Sums of squares for the gap of a qutrit chain with a matrix-product ground state

On an infinite chain with the states |0⟩, |1⟩, |2⟩, Ω has amplitudes ⋯A(s₁)A(s₂)⋯, where
A(0) = [[0,0,0], [2,0,0], [0,−1,0]]
A(1) = [[0,3,0], [0,0,2], [0,0,0]]
A(2) = [[2,0,0], [0,1,0], [0,0,−2]]
In H = Σhᵢ, each h projects 3 adjacent sites on the kernel of their density matrix in Ω. Bound the bulk gap Δ.

All bounds are rounded outwards (lower ones down, upper ones up). The percentage width comes from the printed bounds, as does the percentage after “at least”, which is rounded down.

The entries of A(s₁)A(s₂)A(s₃) give the 3-site states that occur in Ω:
(1,1): 12|102⟩ + 6|120⟩ + 12|210⟩ + 8|222⟩
(1,2): 18|101⟩ − 6|110⟩ + 3|122⟩ + 6|212⟩ + 12|221⟩
(1,3): −12|112⟩ + 6|121⟩ + 12|211⟩
(2,1): 12|010⟩ + 8|022⟩ − 4|100⟩ + 4|202⟩ + 2|220⟩
(2,2): 6|012⟩ + 12|021⟩ − 2|102⟩ + 4|120⟩ + 6|201⟩ − 2|210⟩ + |222⟩
(2,3): 12|011⟩ − 4|101⟩ + 8|122⟩ − 4|212⟩ + 2|221⟩
(3,1): −4|002⟩ − 2|020⟩ + 4|200⟩
(3,2): −6|001⟩ + 2|010⟩ − |022⟩ + 2|202⟩ − 4|220⟩
(3,3): 4|012⟩ − 2|021⟩ + 4|201⟩ − 8|222⟩
They span 9 of 27 dimensions. Products of length 2 span all 3×3 matrices and 3 sites have exactly 9 zero-energy states. So on any longer stretch those differ only by their end indices, and Ω is the infinite chain's only one. The range of h, split into the parts P that it does not mix, is the orthogonal complement, spanned by these vectors:
P₁: |000⟩
P₂: |111⟩
P₃: |010⟩ + 2|100⟩ − |202⟩; |001⟩ + |010⟩ − 2|022⟩ + |202⟩; |001⟩ − 2|100⟩ − |202⟩ − 2|220⟩; |001⟩ − |010⟩ + 2|022⟩ + |100⟩ + |202⟩ − 2|220⟩
P₄: |002⟩ + |200⟩; |002⟩ − 2|020⟩
P₅: |101⟩ + 2|110⟩ − |212⟩; |011⟩ + |101⟩ + |212⟩ − 2|221⟩; |011⟩ − 2|110⟩ − 2|122⟩ − |212⟩; |011⟩ − |101⟩ + |110⟩ − 2|122⟩ + |212⟩ + 2|221⟩
P₆: |012⟩ − |201⟩; |102⟩ − |210⟩; |012⟩ + 2|021⟩ + 2|102⟩ − 6|120⟩ + |210⟩; 24|012⟩ − 26|021⟩ − 8|102⟩ − 8|120⟩ + 23|201⟩ − 8|210⟩ + 30|222⟩
P₇: |112⟩ + |211⟩; |112⟩ + 2|121⟩

The transfer map E(X) = ΣA(s)XA(s)ᵀ is [[4,9,0], [4,1,4], [0,1,4]] on X₁₁,X₂₂,X₃₃, [[2,6], [−2,−2]] on X₁₂,X₂₃ (likewise transposed) and −4 on X₁₃ (likewise transposed). From (x + 4)³(x − 4)(x − 9)(x² + 8)² = 0 its top eigenvalue is λ = 9, with left eigenvector L = diag(4, 5, 4) and right R = diag(9, 5, 1). The next in modulus is 4, so the correlation length is 1.23.

One site has density matrix [[40,0,0], [0,40,0], [0,0,37]]/117. A single mode Σₓe^(ikx)(Oₓ − ⟨O⟩)Ω is orthogonal to Ω, so Δ is at most its energy f/S, where f and S are the Fourier sums over all x of ⟨O₀†HOₓ⟩ and of the connected Cₓ = ⟨O₀†Oₓ⟩. Cₓ and S come from unrounded values. Leaving out each O that repeats a bound:
O | ⟨O⟩ | C₀, C₁, C₂ | f | k | S | Δ ≤
|0⟩⟨0| | 40/117 | 0.225, −0.0895, 0.0246 | 0.3908 − 0.2365 cos k − 0.02733 cos 2k | π | 0.5094 | 1.18
|0⟩⟨1| | 0 | 40/117, −20/351, 80/3159 | 0.713 − 0.0486 cos k − 0.0390 cos 2k | π | 64/117 | 1.33
|0⟩⟨2| | 0 | 37/117, 64/1053, −76/47385 | 0.589 + 0.128 cos k + 0.0485 cos 2k | π/3 | 0.391 | 1.61
|2⟩⟨0| | 0 | 40/117, 64/1053, −76/47385 | 0.728 + 0.175 cos k + 0.0506 cos 2k | π/3 | 0.417 | 1.90
|2⟩⟨2| | 37/117 | 0.216, 40/1521, −0.0117 | 0.491 + 0.0945 cos k − 0.0778 cos 2k | 0 | 0.253 | 2.01
Optimizing a plane wave of one tensor B that replaces the A's on 1, 2, 3, 4 sites (18, 54, 162, 486 parameters, 2 s) gives Δ ≤ 0.799, 0.787, 0.778, 0.774 at k = 0.

A short certificate, checked exactly, is M = 0.5{h₁,h₂} + 0.5{h₂,h₃} + {h₁,h₃} + ΣᵢΣ_P aᵢ(P) Pᵢ ≥ 0, where h = ΣP:
P | a₁, a₂, a₃ | 1 − Σa
P₁ | 0, 0.2, 0.64 | 0.16
P₂ | 0.6, 0.2, 0.04 | 0.16
P₃ | 0.55, 0.15, 0.14 | 0.16
P₄ | 0.8, −0.05, 0.09 | 0.16
P₅ | 0.15, 0.2, 0.49 | 0.16
P₆ | 0.5, −0.1, 0.44 | 0.16
P₇ | 0.2, 0, 0.64 | 0.16
The anticommutators have total weight 1 at each distance up to 2, as in H², and farther terms commute and have products ≥ 0. So the translates of M add up to at most H² − 0.16H, and Δ ≥ 0.16.

Lower bounds. Let εₘ be the least nonzero level of m consecutive terms with open ends. Terms more than 2 apart commute, so their products are ≥ 0, and ‖h‖ ≤ 1. Squaring the block and adding its translates, as Knabe did, then gives Δ ≥ (mεₘ − 2²)/(m − 2), which no length below makes positive. More flexibly, a semidefinite program makes Σᵢⱼhᵢhⱼ/(m − |i − j|) − γΣhᵢ/m + Y⊗1 − 1⊗Y ≥ 0 on the block, where Y acts on the excited states of m − 1 terms, within each class of strings that they connect. Over all translates Y cancels and only distant products are missing, so H² ≥ γH and Δ ≥ γ.
m | largest matrix | εₘ ≥ | unknowns in Y | γ | seconds
3 | 51 | 0.5562 | 458 | 0.366 | 0.1
4 | 141 | 0.5089 | 4210 | 0.555 | 15
5 | 393 | 0.5260 | – | not run | 0.2

What mattered at m = 3. Each version of that inequality is limited by a worst block state (uncertified), whose products at distance 0, 1, … add up to about the best γ, in units of its energy. With Y = 0 it has 38, 23, 38% (100% in all before rounding) of its energy on successive terms, whereas Y forces equal shares.
version | % of its energy in the leading parts of h | products by distance | γ
Y = 0 | P₆: 37.2, P₃: 25.3, P₅: 25.3, P₄: 6.1, the rest: 6.1 | 1.000, −0.222, −0.858 | none
full | P₃: 32, P₅: 32, P₆: 26, P₄: 5, the rest: 5 | 1.000, 0.095, −0.729 | 0.366
The best trial state puts <1, <1, 30, 6, 30, 28, 6% of its energy in P₁, P₂, P₃, P₄, P₅, P₆, P₇.

So 0.555 ≤ Δ ≤ 0.774, a width of 28% of the upper bound. The level ε₅ ≤ 0.5261, with 21, 17, 24, 17, 21% of its energy on successive terms, lies at least 5.2% below Δ: the ends put it inside the bulk gap. A ring of 9 sites has gap 0.707 (uncertified).